Ground-state phase diagram of the Blume–Capel model on the simple cubic lattice

The infinite simple cubic lattice consists of the integer points (x, y, z), with metric R² = x² + y² + z². Each site has a spin S = 0 or ±1, and H = Σ J SᵢSⱼ + Σ D Sᵢ², counting each pair once, with couplings labelled by symmetry class.

class | R² | example | pairs per site
1 | 1 | (0,0,0) to (1,0,0) | 3
3 | 3 | (0,0,0) to (1,1,1) | 4

Bound the ground-state energy per site, E₀, for all real J₁, J₃ and D.

With spatial averages Q = ⟨S²⟩ and C = ⟨SᵢSⱼ⟩, the energy per site is E = DQ + 3J₁C₁ + 4J₃C₃. An inequality that holds in every state of a small cluster can be averaged over all the cluster's symmetry images. That makes it a linear constraint on these moments in any configuration, periodic or not. Below, a, b, c, … are the values on a cluster's sites, in order, and brackets give the classes of their pairs.

On the pair a (0,0,0), b (1,1,1) [in class 3], the integer N = b−a has ⟨N⟩ = 0 and ⟨N²⟩ = 2Q − 2C₃, so N(N−1) ≥ 0 gives L₁ = Q − C₃ ≥ 0.
On the sites of L₁, a² + b² + 2ab ≥ 0 in all 3² states, so L₂ = Q + C₃ ≥ 0.
On the 5-site cluster a (0,0,0), b (1,0,0), c (0,1,0), d (0,0,1), e (1,1,1) [ab, ac, ad in class 1; bc, bd, be, cd, ce, de in a further class 2, with R² = 2; ae in 3], N = 2a−b−c−d+e has ⟨N⟩ = 0 and ⟨N²⟩ = 8Q − 12C₁ + 4C₃, so N(N−1) ≥ 0 gives L₃ = 2Q − 3C₁ + C₃ ≥ 0.
On a (0,0,0), b (1,0,0), c (0,1,0), d (0,0,1), e (1,1,1), add these lines, whose means follow the arrows:
  6a² + b² + c² + d² + e² → 10Q
  5(ab + ac + ad) → 15C₁
  −5ae → −5C₃
  2(bc + bd + cd) − 2(be + ce + de) → 0, in class 2
Over 3⁵ states the least sum is 0, so L₄ = 2Q + 3C₁ − C₃ ≥ 0.

These, with the obvious 1 − Q ≥ 0, enclose a polytope with 5 vertices. As E is linear, its least value at a vertex bounds E₀ from below.

vertex | k with Lₖ = 0 | Q | C₁ | C₃ | E
I | 1, 3 | 1 | 1 | 1 | 3J₁ + 4J₃ + D
II | 1, 2, 3, 4 | 0 | 0 | 0 | 0
III | 2, 3 | 1 | 1/3 | −1 | J₁ − 4J₃ + D
IV | 1, 4 | 1 | −1/3 | 1 | 4J₃ + D − J₁
V | 2, 4 | 1 | −1 | −1 | D − 3J₁ − 4J₃

Periodic structures realize these:
I: S = +1 everywhere.
II: S = 0 everywhere.
III: S = −1 where z ≡ 0 mod 2; otherwise S = +1 (2-site cell).
IV: S = −1 where y + z ≡ 0 mod 2; otherwise S = +1 (2-site cell).
V: S = −1 where x + y + z ≡ 0 mod 2; otherwise S = +1 (2-site cell).

As all 5 are realized, the bound is always exact. A realized vertex is a ground state wherever no adjacent vertex (in brackets) is lower:
I: 3J₁ + 4J₃ + D ≤ 0 (II), J₁ + 4J₃ ≤ 0 (III), J₁ ≤ 0 (IV).
II: 3J₁ + 4J₃ + D ≥ 0 (I), J₁ + D ≥ 4J₃ (III), 4J₃ + D ≥ J₁ (IV), D ≥ 3J₁ + 4J₃ (V).
III: J₁ + 4J₃ ≥ 0 (I), 4J₃ ≥ J₁ + D (II), J₁ ≤ 0 (V).
IV: J₁ ≥ 0 (I), J₁ ≥ 4J₃ + D (II), J₁ + 4J₃ ≤ 0 (V).
V: 3J₁ + 4J₃ ≥ D (II), J₁ ≥ 0 (III), J₁ + 4J₃ ≥ 0 (IV).

The last table starts from the box in which each moment has its own range, and admits the Lₖ by cluster size. It counts the region's vertices and those that a structure realizes. The searches whose results were kept took 0.07 s, with candidate clusters and inequalities already listed.

inequalities | vertices | realized | relative volume
none | 8 | 2 | 4.50
up to 2 sites | 6 | 2 | 2.25
up to 5 sites | 5 | 5 | 1.00